Raising a lower bound with T1 and T2 operators, a few at a time: 3 electrons in 5 orbitals of MnCH⁻

MnCH⁻. We keep 3 electrons in 5 localized ROHF/def2-SVP orbitals of the doublet, and freeze the other 30. Filled in the mean field: 1 = dπ(Mn). Half filled: 2 = d(Mn). Empty: 3 = p(C), 4 = dπ′(Mn), 5 = d′(Mn).

Let a_p and b_p remove an up and a down electron from orbital p, and E_pq = a_p†a_q + b_p†b_q. Then H = Σ h_pq E_pq + ½ Σ (pq|rs) (E_pq E_rs − δ_qr E_ps) is defined by these rounded integrals, with h_pq = h_qp and (pq|rs) = (qp|rs) = (rs|pq). Any others are set to zero. That can drop small repulsion integrals, apart from their mean field, which we add to h. With that and the rounding, this H is only a model of the active space. Energies are in millihartree.
h11 = −1730, h22 = −1701, h33 = −648, h44 = −1670, h55 = −1704, h13 = −258, h25 = −2
(11|11) = 754, (11|22) = 707, (11|33) = 355, (11|44) = 702, (11|55) = 747, (22|22) = 793, (22|33) = 324, (22|44) = 742, (22|55) = 734, (33|33) = 577, (33|44) = 354, (33|55) = 337, (44|44) = 765, (44|55) = 722, (55|55) = 814
(12|12) = 31, (13|13) = 63, (14|14) = 27, (15|15) = 18, (23|23) = 5, (24|24) = 17, (25|25) = 36, (34|34) = 6, (35|35) = 5, (45|45) = 33
(11|13) = 133, (11|25) = 4, (22|13) = 129, (22|25) = 15, (33|13) = −59, (33|25) = −7, (44|13) = 119, (44|25) = 5, (55|13) = 138, (55|25) = 15
(12|15) = 5, (12|23) = 10, (12|35) = 2, (13|25) = 3, (14|34) = 8, (15|23) = 3, (15|35) = 4, (23|35) = −2, (24|45) = 4

E₀ is the lowest energy of this finite-basis H for N↑ = 2 up and N↓ = 1 down electrons. Write u_p = a_p†a_p and d_p = b_p†b_p for the occupations. ⟨H⟩ is linear in the moments, the expectation values of normal-ordered products, which make up the reduced density matrices (RDMs). As H is real, we can take the state to be real, so that a product and its adjoint have the same moment. Minimizing ⟨H⟩ over all values of the moments that meet a chosen set of necessary conditions is a semidefinite program, and gives a lower bound (the variational 2-RDM method, or bootstrap).

The N-representability conditions that we impose are:
- Sum rules: ⟨(N↑ − 2)X⟩ = ⟨(N↓ − 1)X⟩ = 0, where X is 1, a_p†a_q or b_p†b_q.
- The square O†O has ⟨O†O⟩ ≥ 0 for every real combination O of the operators in a chosen basis, so that their moment matrix ⟨A†B⟩ is positive semidefinite. It has a block for each way of changing N↑ and N↓: a†a (with b†b and 1), a†b, b†a, aa, ba, bb, a†a†, a†b†, b†b†, a, b, a† and b†. Complete blocks give the P (pair), Q (hole pair) and G (particle–hole) conditions.

For a cubic operator O, the three-body terms cancel in the anticommutator {O†, O} = O†O + OO†, which we take as its square. So ⟨{O†, O}⟩ ≥ 0 is one more condition on the same moments (Erdahl). Cubic operators in the basis get blocks of their own, with entries ⟨{A†, B}⟩. The blocks are a†aa (with b†ba), b†bb (with a†ba), a†bb and b†aa, which if complete give the T2 condition, and aaa, baa, bba and bbb, which give T1.

This H is small enough to diagonalize, so we do that first. To make a trial state, we take the main kets of the exact lowest state, and optimize and round their amplitudes. This trial state, which we don't normalize, gives an upper bound. In its kets, pq creates the singlet pair a_p†b_q† + a_q†b_p†, pp creates a_p†b_p†, and a lone p creates a_p†.
ψ = 200|11 2⟩ − 21|44 2⟩ − 16|55 2⟩ − 11|33 2⟩ + 8|23 1⟩ + 3|22 5⟩ + 2|35 1⟩
Its energy is U ≈ −3032.559, and its correlation energy, counted from its first ket, is 8.6. The orbitals hold 1.96, 1.00, 0.01, 0.02 and 0.01 electrons. By the gap we mean U minus the lower bound, and by a gain or loss a rise or fall of the lower bound. We also use E₀ to judge our progress and decide when to stop.

We start with every linear and quadratic operator in the basis. The bound is then −3035.093.

At each step we look for single operators or small groups that would rule out the current minimizer, and shortlist them, mainly by cheap estimates that use ψ. We try each candidate by solving again, and keep the one that raises the bound most per operator. Those that we show or work through are picked afterwards: the winner, and a sample that favours large gains and violations. Choices are made before rounding, and ties or very near ties are broken arbitrarily. Gains, losses and computed bounds follow from the rounded gaps, so a very small gain or loss shows as zero. Moments, matrix entries, weights and other diagnostics are each rounded from unrounded values, so they can disagree in the last digits, or show as zero when small. Numbers are computed in floating point unless they are called proved. Proved bounds are rounded outwards, and the windows between them come from the printed numbers, as do percentages. By the minimizer we mean the optimal moments, taken near their analytic centre if they aren't unique.

In tables, O combines the new operators, and perhaps some already in the basis, so that its square has a negative average at the minimizer.

Steps 1 to 3, showing only what we keep:
step | gap | add | O | ⟨{O†, O}⟩ | in ψ | gain
1 | 2.534 | b2†a5a1 | b2†a5a1 | −0.030 | 0.0001 | 0.449
2 | 2.085 | b1†a4a2, b4†a2a1 | b1†a4a2 + 0.1 b4†a2a1 | −0.032 | <0.0001 | 0.810
3 | 1.275 | b2†a4a1 | b1†a4a2 − 0.6 b2†a4a1 + 0.1 b4†a2a1 | −0.014 | 0.0001 | 0.319

The dual solution is a certificate: it writes ⟨H⟩ as the bound plus nonnegative terms, such as weighted squares. A term's slack is its value in ψ, so the slacks add up to the gap and show where the bound, or ψ, falls short. In a tight certificate, an operator's square can therefore have a large weight only if the operator nearly annihilates ψ. A certificate's split into squares isn't unique, so squares that we quote in different places can come from different splits.

Step 4. The gap is 0.956. We try 26 candidates, and show 4.
Terms with most slack, taking at most one from each block: the square of b2a5 + 0.92 b5a2 + 0.89 b5a5 + 0.67 b2a2 + … with weight 35 has 0.32; the square of a1†a3 + 0.55 d3 + 0.52 u1 − 0.94 + … with weight 29 has 0.09.
Gains from some candidates: a2†a5a1 and b2†b5a1 → 0.064; b3†a3a2 → 0.027; b5†a4a2 → 0.034; b5a5a1 → 0.028.
A larger group can help where its members can't. So when progress is slow, we may also add many of a block's operators at once, and repeatedly drop those that the certificate needs least. Of the groups along the way that are small enough for one step (never over 14) and keep over 15% of the gain that the pruning starts with, we take the one that gains most per operator. Blocks that are hardly violated or lack fewer than four operators are left out. A dash means that the operators added gain too little to be worth pruning, or that pruning left no such group. In blocks a†aa and b†bb the pruning starts from only 64 of the missing operators.
block | lowest eigenvalue if complete | missing operators | gain from all | group left by pruning | its gain | per operator
a†aa | −0.010 | 175 | 0.616 | a2†a5a1, b2†b5a1 | 0.064 | 0.032
b†bb | −0.018 | 175 | 0.630 | u1b1, a1†b2a2, a1†b4a4, a2†b2a1, a2†b5a1, u2b1, u4b1, a5†b5a1, d2b1, b2†b5b1, d4b1, d5b1 | 0.238 | 0.020
b†aa | −0.011 | 46 | 0.456 | b1†a4a1, b1†a4a3, b2†a4a2, b4†a3a1, b5†a5a4 | 0.191 | 0.038
baa | −0.010 | 50 | 0.230 | b5a3a1, b2a4a1, b5a4a1, b1a5a1, b5a5a1, b1a4a2, b2a5a2, b5a5a2, b1a5a3, b3a5a3, b1a5a4, b4a5a4 | 0.190 | 0.016
We keep b1†a4a1, b1†a4a3, b2†a4a2, b4†a3a1 and b5†a5a4.

Steps 5 to 8, showing only what we keep:
step | gap | add | O | ⟨{O†, O}⟩ | in ψ | gain
5 | 0.765 | b5†a4a2 | b5†a4a2 − 0.5 b5†a5a4 − 0.4 b1†a4a1 | −0.0087 | 0.011 | 0.031
6 | 0.734 | b3†a3a2 | b3†a3a2 | −0.0019 | 0.00010 | 0.031
7 | 0.703 | b2†a5a4 | b4†a3a1 + 0.7 b1†a4a1 − 0.7 b2†a4a2 − 0.5 b5†a4a2 + 0.4 b2†a5a4 + 0.14 b1†a4a3 | −0.0016 | 0.0031 | 0.025
8 | 0.678 | b5†a4a1 | b1†a4a2 − 0.4 b5†a4a1 + 0.1 b4†a2a1 | −0.0030 | 0.0010 | 0.023

If a square averages to −v at the minimizer, forcing it up to zero should raise the bound by about kv²/2, where k is its stiffness. A new operator often gains more than that, since it allows other squares too. One extra solve gives the stiffness of every square: 1/k = gᵀ(∇²Φ)⁻¹g, where g is the gradient of that average with respect to the independent moments, and Φ = −μ Σ log det is the interior-point solver's barrier, summed over the blocks and scalar inequalities, at the central path's point with μ = gap/200.

Step 9. The gap is 0.655. We try 48 candidates, and show 7.
Slack in each block or other part of the certificate, leaving out any that rounds to zero: a†a 0.06, a†b 0.05, ba 0.49, b†aa 0.06.
Terms with most slack: the square of b2a2 + 0.95 b2a5 + 0.89 b5a2 + 0.89 b5a5 + … with weight 24 has 0.23.
add | lowest eigenvector of the enlarged matrix | eigenvalue −v | eigenvector's square in ψ | k | kv²/2 | gain
b1†a5a1, b2†a5a2 | 0.7 b1†a5a1 − 0.6 b2†a5a2 − 0.3 b3†a3a2 | −0.00078 | 0.0028 | 6400 | 0.002 | 0.011
b1†a5a3, b2†a3a1 | 0.9 b3†a3a2 + 0.5 b2†a3a1 + 0.04 b1†a5a3 | −0.00066 | 0.00038 | 140000 | 0.030 | 0.035
b1†a5a3, b5†a3a1 | b3†a3a2 + 0.2 b5†a3a1 + 0.04 b1†a5a3 | −0.00074 | 0.00017 | 54000 | 0.015 | 0.022
b2†a5a3 | 0.9 b2†a5a1 + 0.3 b2†a5a3 | −0.00078 | 0.000088 | 22000 | 0.007 | 0.005
b3†a4a3 | 0.8 b3†a4a3 − 0.5 b4†a3a1 + 0.3 b2†a4a2 − 0.2 b1†a4a1 + … | −0.00031 | 0.00018 | 81000 | 0.004 | 0.016
b4†a5a2 | 0.9 b5†a4a2 − 0.3 b4†a3a1 − 0.3 b1†a4a1 + 0.2 b4†a5a2 + … | −0.0015 | 0.0051 | 2400 | 0.003 | 0.012
b1a5a1, b3a5a3, b4a5a4 | b1a5a1 + 0.1 b4a5a4 + 0.05 b3a5a3 | −0.00026 | 0.00034 | 17000 | 0.001 | 0.001
We keep b1†a5a3 and b2†a3a1.

Step 10. The gap is 0.620. We try 45 candidates, and show 12.
(a) The minimizer has ⟨u1d2⟩ = 0.04 (0.00 in ψ) and ⟨u5d2⟩ = 0.04 (0.00 in ψ). For A = b2†a5a1 and B = b1†a5a2,
⟨{A†, A}⟩ = ⟨d2⟩ + ⟨u1u5⟩ − ⟨u1d2⟩ − ⟨u5d2⟩ = 0
⟨{A†, B}⟩ = −⟨a1†b1†b2a2⟩ = 0.0040, ⟨{B†, B}⟩ = ⟨d1⟩ + ⟨u2u5⟩ − ⟨u2d1⟩ − ⟨u5d1⟩ = 0.018
So O = A − 0.2B has ⟨{O†, O}⟩ = −0.00088, against 0.00036 in ψ.
Adding b1†a5a2 would give the enlarged matrix the lowest eigenvalue −0.00084, whose eigenvector's square has stiffness 24000, which suggests a gain of 0.008. It gains 0.004.
(b) The minimizer has ⟨u2d5⟩ = 0.04 (0.01 in ψ). For A = b5†a4a2 and B = b4†a5a2,
⟨{A†, A}⟩ = ⟨d5⟩ + ⟨u2u4⟩ − ⟨u2d5⟩ − ⟨u4d5⟩ = 0.00143
⟨{A†, B}⟩ = −⟨a4†b4†b5a5⟩ = −0.0090, ⟨{B†, B}⟩ = ⟨d4⟩ + ⟨u2u5⟩ − ⟨u2d4⟩ − ⟨u5d4⟩ = 0.039
So O = A + 0.2B has ⟨{O†, O}⟩ = −0.00061, against 0.0078 in ψ.
Adding b4†a5a2 would give eigenvalue −0.0017 and stiffness 2500, so we expect 0.004. It gains 0.012.
(c) The minimizer has ⟨u1d2⟩ = 0.04 (0.00 in ψ). For A = b2†a3a1, B = b3†a3a2, C = b1†a3a2 and D = b1†a5a3,
⟨{A†, A}⟩ = ⟨d2⟩ + ⟨u1u3⟩ − ⟨u1d2⟩ − ⟨u3d2⟩ = 0.00215
⟨{A†, B}⟩ = −⟨a1†b3†b2a2⟩ = −0.00016, ⟨{B†, B}⟩ = ⟨d3⟩ + ⟨u2u3⟩ − ⟨u2d3⟩ − ⟨u3d3⟩ = 0.00063
⟨{A†, C}⟩ = −⟨a1†b1†b2a2⟩ = 0.00397, ⟨{B†, C}⟩ = ⟨b1†b3⟩ − ⟨u2b1†b3⟩ − ⟨u3b1†b3⟩ = 0.00067, ⟨{C†, C}⟩ = ⟨d1⟩ + ⟨u2u3⟩ − ⟨u2d1⟩ − ⟨u3d1⟩ = 0.0190
⟨{A†, D}⟩ = ⟨a1†b1†b2a5⟩ = −0.0327, ⟨{B†, D}⟩ = ⟨a2†b1†b3a5⟩ = −0.0123, ⟨{C†, D}⟩ = −⟨u3a2†a5⟩ + ⟨d1a2†a5⟩ = −0.027, ⟨{D†, D}⟩ = ⟨d1⟩ + ⟨u3u5⟩ − ⟨u3d1⟩ − ⟨u5d1⟩ = 0.85
So O = A + B − 0.2C + 0.05D has ⟨{O†, O}⟩ = −0.00047, against 0.00083 in ψ.
Adding b1†a3a2 would give eigenvalue −0.00024 and stiffness 290000, so we expect 0.008. It gains 0.013.
Gains from other candidates: a2†a5a1, u3a1 and b2†b5a1 → 0.000; a2†a5a1, d1a1 and b2†b5a1 → 0.000; b1†a5a1 and b2†a5a2 → 0.010; b1†a5a2, b2†a5a3 and b5†a2a1 → 0.011; b1†a5a4 → 0.003; b2†a5a2 → 0.002; b3†a4a1 → 0.002; b3†a5a4 → 0.003; b5†a3a1 → 0.008.
We keep b1†a3a2, which takes two electrons from d(Mn) and p(C) and puts one into dπ(Mn).

Step 11. The gap is 0.607. We try 44 candidates, and show 9.
(a) The minimizer has ⟨d1⟩ = 0.89 (0.98 in ψ) and ⟨a1†b2†b1a2⟩ = −0.04 (0.00 in ψ; coefficient 62 in ⟨H⟩, counting every term with this moment). For A = b1†a5a1 and B = b2†a5a2,
⟨{A†, A}⟩ = ⟨d1⟩ + ⟨u1u5⟩ − ⟨u1d1⟩ − ⟨u5d1⟩ = 0.0283
⟨{A†, B}⟩ = −⟨a1†b2†b1a2⟩ = 0.0361, ⟨{B†, B}⟩ = ⟨d2⟩ + ⟨u2u5⟩ − ⟨u2d2⟩ − ⟨u5d2⟩ = 0.0436
So O = A − 0.8B has ⟨{O†, O}⟩ = −0.0016, against 0.0051 in ψ.
Adding b1†a5a1 and b2†a5a2 would give eigenvalue −0.0020 and stiffness 2900, so we expect 0.006. They gain 0.008, and separately they gain 0.000 and 0.001.
(b) The minimizer has ⟨u2d5⟩ = 0.04 (0.01 in ψ). For A = b5†a4a2, B = b1†a4a1, C = b4†a5a2 and D = b5†a5a4,
⟨{A†, A}⟩ = ⟨d5⟩ + ⟨u2u4⟩ − ⟨u2d5⟩ − ⟨u4d5⟩ = 0.0014
⟨{A†, B}⟩ = −⟨a1†b5†b1a2⟩ = 0.0015, ⟨{B†, B}⟩ = ⟨d1⟩ + ⟨u1u4⟩ − ⟨u1d1⟩ − ⟨u4d1⟩ = 0.038
⟨{A†, C}⟩ = −⟨a4†b4†b5a5⟩ = −0.0090, ⟨{B†, C}⟩ = 0, ⟨{C†, C}⟩ = ⟨d4⟩ + ⟨u2u5⟩ − ⟨u2d4⟩ − ⟨u5d4⟩ = 0.038
⟨{A†, D}⟩ = −⟨u4a2†a5⟩ + ⟨d5a2†a5⟩ = 0.0023, ⟨{B†, D}⟩ = ⟨a1†b5†b1a5⟩ = −0.034, ⟨{C†, D}⟩ = −⟨a2†b5†b4a4⟩ = −0.001, ⟨{D†, D}⟩ = ⟨d5⟩ + ⟨u4u5⟩ − ⟨u4d5⟩ − ⟨u5d5⟩ = 0.044
So O = A − 0.2B + 0.2C − 0.2D has ⟨{O†, O}⟩ = −0.0016, against 0.0078 in ψ.
Adding b4†a5a2 would give eigenvalue −0.0016 and stiffness 2600, so we expect 0.003. It gains 0.012.
(c) The minimizer has ⟨u1u2⟩ = 0.89 (0.98 in ψ) and ⟨d1⟩ = 0.89 (0.98 in ψ). For A = b4†a4a2 and B = b1†a2a1,
⟨{A†, A}⟩ = ⟨d4⟩ + ⟨u2u4⟩ − ⟨u2d4⟩ − ⟨u4d4⟩ = 0.0005
⟨{A†, B}⟩ = ⟨a1†b4†b1a4⟩ = −0.0081, ⟨{B†, B}⟩ = ⟨d1⟩ + ⟨u1u2⟩ − ⟨u1d1⟩ − ⟨u2d1⟩ = 0.044
So O = A + 0.2B has ⟨{O†, O}⟩ = −0.0010, against 0.00006 in ψ.
Adding b1†a2a1 and b4†a4a2 would give eigenvalue −0.0010 and stiffness 1400, so we expect 0.001. They gain 0.002, and separately they gain 0.000 and 0.000.
Gains from other candidates: b1†a5a1, b2†a5a2 and b5†a3a1 → 0.018; b1†a5a2 → 0.002; b1†a5a2 and b2†a5a3 → 0.005; b2†a5a3 → 0.002; b3†a5a3 → 0.003; b4†a4a2 and b5†a5a2 → 0.002.
We keep b4†a5a2, which takes two electrons from d(Mn) and d′(Mn) and puts one into dπ′(Mn). Since b4†a5a2 takes an electron from the nearly empty d′(Mn), and its adjoint takes an electron from the nearly empty dπ′(Mn), both nearly annihilate ψ, and its square averages to only 0.0065 there. The new certificate has b4†a5a2 in the square of b4†a3a1 − 0.92 b5†a4a2 − 0.48 b2†a4a2 − 0.15 b4†a5a2 + …, with weight 6.6, and its cross terms with b4†a5a2 supply all of the coefficient −2 of ⟨a1†a3†a5a2⟩ in ⟨H⟩.

Step 12. The gap is 0.595. We try 45 candidates, and show 6.
Gains from some candidates: b1†a2a1, b4†a4a2 and b4†a5a4 → 0.004; b1†a5a2 → 0.001; b3†a2a1 → 0.004; b3†a4a3 → 0.011; b3†a5a3 → 0.005; b5†a3a1 → 0.007.
We again add many operators at once and prune them. In blocks a†aa and b†bb the pruning starts from only 64 of the missing operators.
block | lowest eigenvalue if complete | missing operators | gain from all | group left by pruning | its gain | per operator
a†aa | −0.0045 | 175 | 0.280 | a2†a5a1, a5†a3a2, b2†b5a1, b3†b1a1, b3†b2a2, b3†b5a2, b3†b2a5, b3†b5a5, b5†b2a3 | 0.025 | 0.0028
b†bb | −0.0060 | 175 | 0.276 | u1b1, a1†b2a2, a1†b4a4, a2†b2a1, a2†b5a1, u2b1, u4b1, a5†b5a1, d2b1, b2†b5b1, d5b1 | 0.024 | 0.0022
b†aa | −0.0038 | 33 | 0.095 | b3†a4a1, b3†a4a3 | 0.022 | 0.011
baa | −0.0023 | 50 | 0.033 | b5a3a1, b2a4a1, b5a4a1, b1a5a1, b1a4a2, b2a5a2, b1a5a3, b3a5a3, b1a5a4, b4a5a4 | 0.021 | 0.0021
We keep b3†a4a1 and b3†a4a3.

Step 13. The gap is 0.573. We try 37 candidates, and show 5.
Gains from some candidates: a5†a4a2, b4†b5a2, b4†b2a5 and b5†b2a4 → 0.007; b1†a2a1, b1†a5a1, b2†a5a2 and b5†a5a2 → 0.029; b1†a5a2 and b2†a5a3 → 0.003; b1†a5a4 → 0.005; b2†a2a1 → 0.001.
We again add many operators at once and prune them. In blocks a†aa and b†bb the pruning starts from only 64 of the missing operators.
block | lowest eigenvalue if complete | missing operators | gain from all | group left by pruning | its gain | per operator
a†aa | −0.0045 | 175 | 0.265 | a5†a3a2, b3†b1a1, b3†b2a2, b3†b5a2, b3†b2a5, b5†b2a3 | 0.030 | 0.0050
b†bb | −0.0060 | 175 | 0.257 | u1b1, a1†b2a2, a1†b4a4, a2†b2a1, u2b1, a4†b4a1, u4b1, a5†b5a1, d2b1, d5b1 | 0.021 | 0.0021
b†aa | −0.0035 | 31 | 0.073 | b1†a2a1, b1†a5a1, b2†a5a2, b3†a5a3, b5†a5a2 | 0.040 | 0.0080
baa | −0.0020 | 50 | 0.031 | b1a2a1, b5a3a1, b1a4a1, b2a4a1, b5a4a1, b1a5a1, b1a4a2, b2a4a2, b2a5a2, b5a5a2, b1a5a3, b3a5a3, b1a5a4, b4a5a4 | 0.026 | 0.0019
We keep b1†a2a1, b1†a5a1, b2†a5a2, b3†a5a3 and b5†a5a2.

Step 14. The gap is 0.533. We try 23 candidates, and show 4.
Gains from some candidates: b1†a3a1, b2†a5a3 and b5†a5a3 → 0.003; b1†a5a2, b2†a2a1 and b2†a5a3 → 0.000; b1†a5a4 → 0.007; b3†a2a1 → 0.002.
We again add many operators at once and prune them. In blocks a†aa and b†bb the pruning starts from only 64 of the missing operators.
block | lowest eigenvalue if complete | missing operators | gain from all | group left by pruning | its gain | per operator
a†aa | −0.0034 | 175 | 0.228 | a5†a3a2, b3†b1a1, b3†b2a2, b3†b5a2, b3†b2a5, b5†b2a3 | 0.033 | 0.0055
b†bb | −0.0048 | 175 | 0.226 | a3†b2a2, a3†b5a2, a3†b4a4, a3†b2a5, a5†b3a2, b5†b3b2 | 0.034 | 0.0057
b†aa | −0.0012 | 26 | 0.033 | b1†a5a2, b1†a5a4, b2†a5a3, b5†a3a1 | 0.015 | 0.0038
baa | −0.0012 | 50 | 0.020 | b1a2a1, b5a3a1, b1a5a1, b2a5a2, b1a5a3, b3a5a3, b4a5a4 | 0.019 | 0.0027
We keep b1†a5a4, which takes two electrons from dπ′(Mn) and d′(Mn) and puts one into dπ(Mn).

Step 15. The gap is 0.526. We try 19 candidates, and show 6.
The minimizer has ⟨u1d2⟩ = 0.04 (0.00 in ψ) and ⟨u2u3⟩ = 0.0021 (0.0030 in ψ). For A = b3†a3a2, B = b3†a5a3, C = b2†a3a1 and D = b5†a3a1,
⟨{A†, A}⟩ = ⟨d3⟩ + ⟨u2u3⟩ − ⟨u2d3⟩ − ⟨u3d3⟩ = 0.000088
⟨{A†, B}⟩ = −⟨u3a2†a5⟩ + ⟨d3a2†a5⟩ = 0.000183, ⟨{B†, B}⟩ = ⟨d3⟩ + ⟨u3u5⟩ − ⟨u3d3⟩ − ⟨u5d3⟩ = 0.00155
⟨{A†, C}⟩ = −⟨a1†b3†b2a2⟩ = −0.00007, ⟨{B†, C}⟩ = ⟨a1†b3†b2a5⟩ = 0.00123, ⟨{C†, C}⟩ = ⟨d2⟩ + ⟨u1u3⟩ − ⟨u1d2⟩ − ⟨u3d2⟩ = 0.0019
⟨{A†, D}⟩ = −⟨a1†b3†b5a2⟩ = −0.00030, ⟨{B†, D}⟩ = ⟨a1†b3†b5a5⟩ = 0.00311, ⟨{C†, D}⟩ = ⟨b2†b5⟩ − ⟨u1b2†b5⟩ − ⟨u3b2†b5⟩ = 0.0022, ⟨{D†, D}⟩ = ⟨d5⟩ + ⟨u1u3⟩ − ⟨u1d5⟩ − ⟨u3d5⟩ = 0.0134
So O = A − 0.5B + 0.2C + 0.1D has ⟨{O†, O}⟩ = −0.000055, against 0.0000049 in ψ.
Adding b5†a3a1 would give eigenvalue −0.00023 and stiffness 95000, so we expect 0.003. It gains 0.008.
Gains from other candidates: b1†a3a1, b2†a5a3 and b5†a5a3 → 0.003; b2†a3a2, b2†a5a3 and b5†a5a3 → 0.001; b3†a2a1 → 0.003; b3†a5a1 → 0.001; b4†a4a2 → 0.001.
We keep b5†a3a1, which takes two electrons from dπ(Mn) and p(C) and puts one into d′(Mn). Since b5†a3a1 takes an electron from the nearly empty p(C), and its adjoint takes an electron from the nearly empty d′(Mn), both nearly annihilate ψ, and its square averages to only 0.0078 there. The new certificate has b5†a3a1 in the square of b3†a3a2 + 0.47 b2†a3a1 + 0.41 b1†a5a1 + 0.31 b3†a5a3 + 0.16 b5†a3a1 + …, with weight 35, and its cross terms with b5†a3a1 supply 3.4 of the coefficient 8 of ⟨a1†b3†b5a5⟩ in ⟨H⟩.

Step 16. The gap is 0.518. We try 21 candidates, and show 6.
Gains from some candidates: a5†a4a2, b4†b1a1, b4†b5a2, b4†b2a5 and b5†b2a4 → 0.009; a5†a4a2, b4†b5a2, b4†b2a5 and b5†b2a4 → 0.006; a3†b2a2, a3†b5a2, a3†b2a5, a5†b3a2 and b5†b3b2 → 0.018; b1†a3a1, b2†a5a3 and b5†a5a3 → 0.002; b2†a3a2, b2†a5a3, b4†a4a3 and b5†a5a3 → 0.001; b3†a2a1 → 0.003.
We again add many operators at once and prune them. In blocks a†aa and b†bb the pruning starts from only 64 of the missing operators.
block | lowest eigenvalue if complete | missing operators | gain from all | group left by pruning | its gain | per operator
a†aa | −0.0036 | 175 | 0.230 | a5†a3a2, b3†b1a1, b3†b2a2, b3†b5a2, b3†b2a5, b5†b2a3 | 0.037 | 0.0062
b†bb | −0.0046 | 175 | 0.223 | a3†b2a2, a3†b5a2, a3†b4a4, a3†b2a5, a5†b3a2, b5†b3b2 | 0.036 | 0.0060
b†aa | −0.0010 | 24 | 0.018 | b1†a3a1, b1†a5a2, b2†a2a1, b2†a3a2, b2†a5a3, b3†a2a1, b3†a3a1, b3†a4a2, b4†a3a2, b4†a4a3, b4†a5a4, b5†a2a1, b5†a5a3 | 0.014 | 0.0011
baa | −0.00057 | 50 | 0.010 | – | – | –
We keep a5†a3a2, b3†b1a1, b3†b2a2, b3†b5a2, b3†b2a5 and b5†b2a3.

Step 17. The gap is 0.481. We try 31 candidates, and show 6.
add | eigenvector | −v | in ψ | k | kv²/2 | gain
u2a3 | 0.6 b3†b2a2 + 0.5 b3†b2a5 + 0.5 b3†b5a2 + 0.006 u2a3 + … | −0.000030 | 0.0016 | 450000 | <0.001 | 0.001
b1†b2a5 | 0.6 b3†b2a5 + 0.6 b3†b5a2 + 0.4 b3†b2a2 + 0.023 b1†b2a5 + … | −0.00040 | 0.0017 | 200000 | 0.016 | 0.014
b5†b2a1 | 0.6 b3†b2a2 + 0.5 b3†b2a5 + 0.5 b3†b5a2 + 0.03 b5†b2a1 + … | −0.000060 | 0.0016 | 430000 | 0.001 | 0.002
b5†b1a2 | 0.6 b3†b2a2 + 0.5 b3†b2a5 + 0.5 b3†b5a2 + 0.008 b5†b1a2 + … | −0.000058 | 0.0015 | 470000 | 0.001 | 0.003
b3†a2a1 | 0.7 b2†a3a1 + 0.4 b3†a3a2 − 0.3 b1†a5a1 − 0.01 b3†a2a1 + … | −0.000058 | 0.00039 | 380000 | 0.001 | 0.003
b4†a5a4 | 0.6 b1†a5a1 − 0.5 b2†a5a2 + 0.4 b3†a5a3 − 0.08 b4†a5a4 + … | −0.000043 | 0.00095 | 110000 | <0.001 | 0.001
We keep b1†b2a5, which takes two electrons from d(Mn) and d′(Mn) and puts one into dπ(Mn).

At steps 5, 10 and 17 we also tried adding many operators at once and pruning them, but got no better small group. With 33 operators added, the bound is −3033.026 and the gap is 0.467. We stop here, after trying one more step and undoing it, because its best candidate, u2a1, u4a1, u5a1, d1a1, b1†b2a2, b1†b3a3, b1†b4a4, d2a1, d4a1, d5a1 and b5†b1a5, found by adding many operators at once and pruning them, would gain 0.048, which is only 0.0044 per operator.

To judge what completing one block would gain, we can add up kv²/2 over the negative eigenvectors that it would have at the last minimizer:
block | lowest eigenvalue | Σ kv²/2 | gain
a†aa | −0.0033 | 0.10 | 0.179
b†bb | −0.0046 | 0.12 | 0.172
a†bb | 0 | 0 | 0.000
b†aa | −0.00051 | 0.003 | 0.011
aaa | 0 | 0 | 0.000
baa | −0.00018 | 0.001 | 0.001
bba | 0.0019 | 0 | 0.000
bbb | 0.022 | 0 | 0.000
Completing every cubic block would leave a gap of 0.265.

To see which of the first 16 choices still matter, we take each out of the final basis in turn:
operators | gain when added | loss if removed now
b2†a5a1 | 0.449 | 0.000
b1†a4a2, b4†a2a1 | 0.810 | 1.291
b2†a4a1 | 0.319 | 0.109
b1†a4a1, b1†a4a3, b2†a4a2, b4†a3a1, b5†a5a4 | 0.191 | 0.119
b5†a4a2 | 0.031 | 0.027
b3†a3a2 | 0.031 | 0.095
b2†a5a4 | 0.025 | 0.007
b5†a4a1 | 0.023 | 0.012
b1†a5a3, b2†a3a1 | 0.035 | 0.055
b1†a3a2 | 0.013 | 0.014
b4†a5a2 | 0.012 | 0.005
b3†a4a1, b3†a4a3 | 0.022 | 0.040
b1†a2a1, b1†a5a1, b2†a5a2, b3†a5a3, b5†a5a2 | 0.040 | 0.052
b1†a5a4 | 0.007 | 0.008
b5†a3a1 | 0.008 | 0.010
a5†a3a2, b3†b1a1, b3†b2a2, b3†b5a2, b3†b2a5, b5†b2a3 | 0.037 | 0.051

The sum-of-squares certificate for the conditions that we chose, rounded to rational numbers and verified in exact arithmetic, proves E₀ ≥ −3033.026. These are some of its main squares:
weight | operator | slack
918 | b3a3 − 0.21 b1a3 − 0.07 b3a1 + 0.06 b1a1 + … | 0.003
65 | b4†a3a1 − 0.67 b3†a4a3 − 0.52 b2†a4a2 + 0.28 b1†a4a1 + … | 0.017
63 | b1†a4a2 − 0.24 b2†a4a1 + 0.12 b4†a2a1 + … | 0.018
56 | b3†a3a2 + 0.9 b2†a3a1 − 0.14 b1†a3a2 − 0.12 b5†a5a2 + … | 0.014
28 | b3†a5a3 + 0.52 b1†a5a1 − 0.47 b2†a5a2 − 0.4 b2†a3a1 + … | 0.024
16 | b3†b2a5 + 0.99 b3†b2a2 + 0.93 b3†b5a2 + 0.49 b5†b2a3 + … | 0.084
To see why b3a3 and b1a1 go together, note that b3a3|33 2⟩ = b1a1|11 2⟩. These kets have amplitudes −11 and 200 in ψ, so they cancel in b3a3 + 0.055 b1a1. Its square averages to 0 in ψ, against 0.0030 for b3a3 alone.
Note that b1†a4a2|44 2⟩ = b4†a2a1|11 2⟩. These kets have amplitudes −21 and 200 in ψ, so they cancel in b1†a4a2 + 0.1 b4†a2a1. Its square averages to 0.00004 in ψ, against 0.011 for b1†a4a2 alone.

With the trial state, we have proved −3033.026 ≤ E₀ ≤ −3032.559, a window of 0.467, or 5.4% of ψ's correlation energy. Our earlier diagonalization gave E₀ ≈ −3032.607, so the lower bound is off by 0.419 and the upper by 0.048.